Band bottom of a tetragonal array of quantum dots with space group P4/n

A particle in the infinite continuum has H = −∇²/(4π²) + V. The cell is spanned by perpendicular vectors of lengths 1, 1 and 0.8. With centres in fractional coordinates, V = −2.5 in cubes of side 0.16 (parallel to the axes) centred at (0, 0.3, 0.8), (0, 0.7, 0.2), (0.2, 0, 0.8), (0.3, 1/2, 0.8), (1/2, 0.2, 0.8), (1/2, 0.8, 0.2), (0.7, 1/2, 0.2) and (0.8, 0, 0.2); and V = 0 elsewhere. Bound its least energy E₀.

Bounds are rounded outwards (lower ones down, upper ones up), and each term in a sum's upper bound is rounded up. Percentage widths come from the printed numbers.

The cubes fill f = 8×0.16³/0.8 ≈ 0.04096 of the cell. So ⟨V⟩ ≈ −0.10240, its variance is σ² ≈ 0.2455, and −2.5 ≤ E₀ ≤ −0.1024. Wave vectors are listed in the reciprocal basis, so exp(2πi G·r) is periodic for integers G = (h, j, l), and |G|² = h² + j² + 1.5625l². The ground state is periodic, and every wave but the constant has kinetic energy t = |G|² ≥ 1. Temple's bound fails, since 1 − 2.5 doesn't exceed ⟨V⟩. Capping all those t at 1 lowers H to 1 + V minus the projector on the constant. So E is a lower bound if 1 + V − E is positive, with harmonic mean at least 1. At E = −1.5655 that mean is 1/(0.04096/0.0655 + 0.95904/2.5655) ≈ 1.00084.

The Fourier coefficients are V(G) = V f F S, where F is the product of sin x/x at x = π × side × each Cartesian component of G, and S is the mean of exp(−2πi G·r) over the centres. Let w sum |V(G)|² over a set of equivalent G, so that by Parseval the w total σ². Among the first shells, it vanishes for (1, 0, 0), (1, 1, 0), (1, 1, 1), (2, 1, 0) and (1, 2, 0). Off the constant, H ≥ t − 2.5, so by the Schur complement any E below −1.5 with Σ w/(t − 2.5 − E) ≤ ⟨V⟩ − E is a lower bound. Try E = −1.5001, with F and w calculated from unrounded values:

G | count | t | F | S | w | w/(t − 0.9999) ≤
(0, 0, 1) | 2 | 1.5625 | 0.935 | 0.309 | 0.00175 | 0.00312
(1, 0, 1) | 8 | 2.5625 | 0.897 | 0.452 | 0.01379 | 0.00883
(2, 0, 0) | 4 | 4 | 0.840 | 0.095 | 0.000270 | 0.00009

The remaining 0.2297, or 94% of σ², has t ≥ 5.5625 and adds at most 0.05035. The total, 0.06239, is under ⟨V⟩ − E ≥ 1.39769, so E₀ ≥ −1.5001, which beats −1.5655.

Now keep all waves below t = Λ, and write [g] for a function's matrix in them. Schur's bound subtracts ([V²] − [V]²)/(Λ − 2.5 − E) from [V]. Capping the kinetic energy at Λ replaces [V] by [1/(Λ + V − E)]⁻¹ − Λ + E, since a positive g is at least [1/g]⁻¹. Either way, E is a lower bound if t plus that matrix has no eigenvalue below E.

waves | Λ | Ritz (upper) | Schur | capped | width/(⟨V⟩ − E₀) | time
1 | 1 | −0.10 | −1.66 | −1.57 | 5720% | 5 ms
19 | 3.56 | −0.10 | −0.32 | −0.29 | 739% | 6 ms
47 | 6.25 | −0.109 | −0.178 | −0.174 | 253% | 9 ms
153 | 13 | −0.121 | −0.142 | −0.141 | 78% | 36 ms
395 | 24.25 | −0.1271 | −0.1331 | −0.1327 | 22% | 0.2 s
1011 | 45 | −0.1281 | −0.1305 | −0.1304 | 8.9% | 2.5 s

So −0.1304 ≤ E₀ ≤ −0.1281. The table's percentages take ⟨V⟩ − E₀ as 0.0257. From 153 waves on, the width falls about as Λ^−1.7. The Ritz state has kinetic energy 0.032, and 6.4% of its weight in the cubes, which fill 4.1%.

Second-order perturbation theory has Σw/t ≈ 0.00112 + 0.00538 + 0.00007, plus at most 0.04130. Its energy, in [−0.1503, −0.1089], isn't placed on either side of E₀ by these bounds.

At other strengths:

V scaled by | ⟨V⟩ | capped, one wave | E₀ from 395 waves
−1 | 0.1024 | 0.0295 | [0.0828, 0.0854]
0.25 | −0.0256 | −0.0590 | [−0.02718, −0.02692]
1 | −0.1024 | −1.5655 | [−0.1327, −0.1271]
4 | −0.4096 | −9.0453 | [−1.62, −1.21]